What does it cost to align the spins of Ga⁹⁺?

Ga⁹⁺ (titanium-like gallium) has 22 electrons and a fixed nucleus, with H = Σᵢ(−½∇ᵢ² − 31/rᵢ) + W (continuum, nonrelativistic, atomic units), where W sums 1/rᵢⱼ over 231 pairs. Bound the lowest energy E(S) at total spin S = 0, 2, 3, 5, 6, 7, 8, 10 and 11, and compare it with the ground state's, E₀.

Bounds, including those on the percentage cost of full polarization, are rounded outwards (lower ones down, upper ones up). Gaps and percentages come from the printed numbers.

The Hartree–Fock determinant [Ar] 3d⁴ ⁵D gives E₀ ≤ −1892.7. A multiplet of spin S or more has a component with 11 + S electrons up and 11 − S down, which fill levels separately. Without W, shell n holds n² of each at −480.5/n²:

S | up, by shell | down, by shell | Σ 1/(2n²) | E(S) ≥
0 | 1 + 4 + 6 | 1 + 4 + 6 | 8/3 | −2562.7
2 | 1 + 4 + 8 | 1 + 4 + 4 | 8/3 | −2562.7
3 | 1 + 4 + 9 | 1 + 4 + 3 | 8/3 | −2562.7
5 | 1 + 4 + 9 + 2 | 1 + 4 + 1 | 377/144 | −2516.0
6 | 1 + 4 + 9 + 3 | 1 + 4 | 83/32 | −2492.6
7 | 1 + 4 + 9 + 4 | 1 + 3 | 5/2 | −2402.5
8 | 1 + 4 + 9 + 5 | 1 + 2 | 77/32 | −2312.5
10 | 1 + 4 + 9 + 7 | 1 | 71/32 | −2132.3
11 | 1 + 4 + 9 + 8 | 0 | 7/4 | −1681.8

This already excludes S = 11 for the ground state. Smearing the 22 electrons to Gaussians of width s lowers their repulsion, and their difference from a screening charge (charges q shaped like exp(−r²/a²)) has a positive Coulomb energy. Dropping that square gives Onsager's inequality W ≥ Σᵢu(rᵢ) − D, with u(r) = maxₛ[Σq erf(r/√(a² + s²))/r − 1/(√(2π)s)] and D = ΣΣqq′/√(π(a² + a′²)). That leaves independent electrons, whose lowest levels we add up. In −½∇² − 31/r + u with no condition on the spin, (q, a) = (1.7, 0.049), (5.7, 0.14), (7, 0.37), (7.6, 0.64) gives D ≤ 606.98 and, per electron, the lower bounds 1s² −388.54, 2s² −56.94, 2p⁶ −52.16, 3s² −14.18, 3p⁶ −12.50, 3d⁴ −9.54, so E₀ ≥ −1345.44 − 606.98 ≥ −1952.5.

Refitting the screening for each S, and taking a determinant of that spin, brackets each excitation energy:

S | determinant | E(S) ≤ | E(S) ≥ | E(S) − E₀
0 | [Ar] 3d⁴ | −1892.4 | −1952.5 | 0 to 60.1
2 | [Ar] 3d⁴ | −1892.7 | −1952.5 | 0 to 59.8
3 | [Ne] 3s² 3p⁵ 3d⁵ | −1890.2 | −1949.6 | 0 to 62.3
5 | [Ne] 3s² 3p³ 3d⁵ 4s 4p | −1877.8 | −1934.6 | 0 to 74.7
6 | [Ne] 3s 3p³ 3d⁵ 4s 4p² | −1869.6 | −1924.8 | 0 to 82.9
7 | 1s² 2s² 2p⁵ 3s 3p³ 3d⁵ 4s 4p³ | −1823.0 | −1874.6 | 18.1 to 129.5
8 | 1s² 2s² 2p⁴ 3s 3p³ 3d⁵ 4s 4p³ 4d | −1773.3 | −1820.9 | 71.8 to 179.2
10 | 1s² 2s 2p³ 3s 3p³ 3d⁵ 4s 4p³ 4d³ | −1663.8 | −1702.7 | 190.0 to 288.7
11 | 1s 2s 2p³ 3s 3p³ 3d⁵ 4s 4p³ 4d⁴ | −1266.2 | −1294.4 | 598.3 to 686.3

Here are the certificates for four of these rows. For S = 6, (q, a) = (1.8, 0.05), (6.1, 0.15), (8.6, 0.4), (5.5, 1) and D ≤ 569.06 (the unrounded sum of self-energies near 25.9, 99.0, 73.8, 12.1 and cross terms near 78.4, 43.3, 11.2, 139, 37.4, 49.6). For S = 7, (q, a) = (1.8, 0.05), (5.4, 0.15), (8.5, 0.4), (6.2, 1) and D ≤ 529.39 (the unrounded sum of self-energies near 25.9, 77.6, 72.1, 15.3 and cross terms near 69.4, 42.8, 12.6, 121, 37.4, 55.2). For S = 10, (q, a) = (1.7, 0.051), (3.2, 0.14), (8.1, 0.38), (8.9, 1) and D ≤ 431.13 (the unrounded sum of self-energies near 22.6, 29.2, 68.9, 31.6 and cross terms near 41.2, 40.5, 17.1, 72.2, 31.8, 76.0). For S = 11, (q, a) = (1.1, 0.068), (3.2, 0.16), (8, 0.38), (9.6, 1) and D ≤ 382.35 (the unrounded sum of self-energies near 7.10, 25.5, 67.2, 36.8 and cross terms near 22.8, 25.7, 11.9, 70.1, 34.2, 81.0). Lower bounds on the filled levels:

subshell | S = 6 | S = 7 | S = 10 | S = 11
1s | 1↑ 1↓ −391.15 | 1↑ 1↓ −395.51 | 1↑ 1↓ −408.05 | 1↑ −420.22
2s | 1↑ 1↓ −58.99 | 1↑ 1↓ −61.54 | 1↑ −68.70 | 1↑ −72.45
2p | 3↑ 3↓ −54.28 | 3↑ 2↓ −57.15 | 3↑ −65.22 | 3↑ −69.84
3s | 1↑ −15.57 | 1↑ −16.47 | 1↑ −19.02 | 1↑ −20.10
3p | 3↑ −13.91 | 3↑ −14.86 | 3↑ −17.59 | 3↑ −18.81
3d | 5↑ −11.00 | 5↑ −12.01 | 5↑ −15.05 | 5↑ −16.23
4s | 1↑ −6.20 | 1↑ −6.48 | 1↑ −7.21 | 1↑ −7.51
4p | 2↑ −5.61 | 3↑ −5.90 | 3↑ −6.64 | 3↑ −6.96
4d | empty | empty | 3↑ −5.64 | 4↑ −5.93

So E(6) ≥ −1355.68 − 569.06 ≥ −1924.8, E(7) ≥ −1345.13 − 529.39 ≥ −1874.6, E(10) ≥ −1271.55 − 431.13 ≥ −1702.7 and E(11) ≥ −911.98 − 382.35 ≥ −1294.4. As −1874.6 > −1892.7, every ground state of Ga⁹⁺ has S ≤ 6. S = 6 is not excluded: its determinant is 23.1 above the best one, but its gap is 55.2. Between neighbouring rows the bounds prove E(7) < E(8), E(8) < E(10) and E(10) < E(11).

Each gap, split by evaluating the steps in the determinant, against its exchange energy X (uncertified):

S | gap | smearing loss | dropped square | the rest | X | gap/X
0 | 60.1 | 26.6 | 32.7 | 0.8 | 66.6 | 0.90
2 | 59.8 | 26.4 | 32.6 | 0.8 | 66.9 | 0.89
3 | 59.4 | 26.3 | 32.3 | 0.8 | 67.2 | 0.88
5 | 56.8 | 24.9 | 31.1 | 0.8 | 66.4 | 0.86
6 | 55.2 | 24.1 | 30.5 | 0.6 | 66.4 | 0.83
7 | 51.6 | 22.6 | 28.4 | 0.6 | 64.0 | 0.81
8 | 47.6 | 21.0 | 26.0 | 0.6 | 61.9 | 0.77
10 | 38.9 | 16.8 | 21.6 | 0.5 | 59.8 | 0.65
11 | 28.2 | 10.5 | 17.2 | 0.5 | 53.0 | 0.53

From S = 0 to 11 the antiparallel pairs, which no Fermi hole keeps apart, go from 121 to 0, and the smearing loss from 40% to 20% of X. Full polarization costs between 31.6% and 35.2% of the total binding energy.